Sums of squares for a spin-½ chain with XYY and YZY terms

Each site n ∈ ℤ has a spin ½, with Pauli matrices Xₙ, Yₙ, Zₙ, and

H = Σₙ [XₙYₙ₊₁Yₙ₊₂ − 0.5 YₙZₙ₊₁Yₙ₊₂].

Bound the ground-state energy per site, e, by writing H as a constant plus squares.

Bounds are rounded outwards (lower ones down, upper ones up). Gaps come from the printed numbers.

Term by term, e ≥ −1.5. Anticommuting terms do better, with a term shared among its translates where that helps: (0.5X₁Y₂Y₃ − 0.5Y₂Z₃Y₄ + 0.5X₃Y₄Y₅)² = 0.75, so e ≥ −√0.75 ≥ −0.867.

A square A†A has a nonnegative mean, and a Pauli string's lies in [−1, 1]. Write ≃ for equality once summed over translates.
A = 3Y₁Z₃ − 3iX₁Y₂Y₃ − 5iY₁Z₂Y₃ + 3iY₂Z₃Y₄ has A†A = 52 − 30Z₁X₂ − 30Z₂X₃ − 30Y₁X₂X₃Y₄ ≃ 52 − 60Z₁X₂ − 30Y₁X₂X₃Y₄.
B = 7 + 2X₁Y₂Y₃ − 2Y₁Z₂Y₃ + 2X₂Y₃Y₄ − 2Y₂Z₃Y₄ + 4X₃Y₄Y₅ has B†B = 81 + 8Z₁X₂ + 8Z₂X₃ + 28X₁Y₂Y₃ − 28Y₁Z₂Y₃ + 28X₂Y₃Y₄ − 28Y₂Z₃Y₄ + 56X₃Y₄Y₅ + 8Y₁X₂X₃Y₄ ≃ 81 + 16Z₁X₂ + 112X₁Y₂Y₃ − 56Y₁Z₂Y₃ + 8Y₁X₂X₃Y₄.
The summand of H is then ≃ 0.0024 A†A + 0.0089 B†B − 0.8457 + 0.0016 Z₁X₂ + 0.0032 X₁Y₂Y₃ − 0.0016 Y₁Z₂Y₃ + 0.0008 Y₁X₂X₃Y₄, so e ≥ −0.8457 − 0.0016 − 0.0032 − 0.0016 − 0.0008 = −0.8529.

Matrix-product states of bond dimension χ give e ≤ −0.606 (χ = 2), −0.695 (χ = 4), −0.731 (χ = 8), −0.748 (χ = 16) and −0.750 (χ = 32). From its unrounded means, the best has ⟨A†A⟩ = 10 and ⟨B†B⟩ = 8.1. With their weights these contribute 0.024 + 0.072 = 0.096 to its excess of about 0.103 over −0.8529, and the leftover strings the rest. The best product state found has −0.430, which puts the correlation energy at about 0.320. Gaps to −0.750 below are fractions of that.

A semidefinite program finds the best squares built from all strings, of limited length, in a window of sites, with leftover terms of H bounded by their size:

most factors | most sites spanned | window | strings | e ≥ | gap | time
1 | 1 | 4 | 13 | −1.5 | 234% | 0.01 s
1 | 1 | 12 | 37 | −1.5 | 234% | 0.02 s
2 | 2 | 4 | 40 | −0.981 | 72% | 0.03 s
2 | 2 | 10 | 112 | −0.926 | 55% | 0.3 s
2 | 3 | 6 | 100 | −0.836 | 27% | 0.3 s
3 | 3 | 4 | 112 | −0.887 | 43% | 0.2 s
3 | 3 | 6 | 208 | −0.796 | 14% | 3 s
2 | 3 | 10 | 184 | −0.831 | 25% | 3 s

So −0.796 ≤ e ≤ −0.750. The lower bound comes from the row (3, 3, 6), by a separate certificate that is not printed. The row (2, 3, 6) falls from −0.836 to −0.905 when the squares may not use XₙYₙ₊₁ anywhere, −0.891 without Yₙ, −0.886 without YₙYₙ₊₁, −0.868 without Xₙ, −0.860 without XₙYₙ₊₂, −0.856 without XₙZₙ₊₁, −0.851 without YₙZₙ₊₁ and −0.848 without YₙXₙ₊₂. Other strings, which it uses no more than these, were not tested.

uncertified mean | best row's optimum | trial state
XₙYₙ₊₁Yₙ₊₂ | −0.480 | −0.401
YₙZₙ₊₁Yₙ₊₂ | 0.631 | 0.699
ZₙXₙ₊₁ | 0.463 | 0.398
YₙXₙ₊₁Xₙ₊₂Yₙ₊₃ | 0.483 | 0.599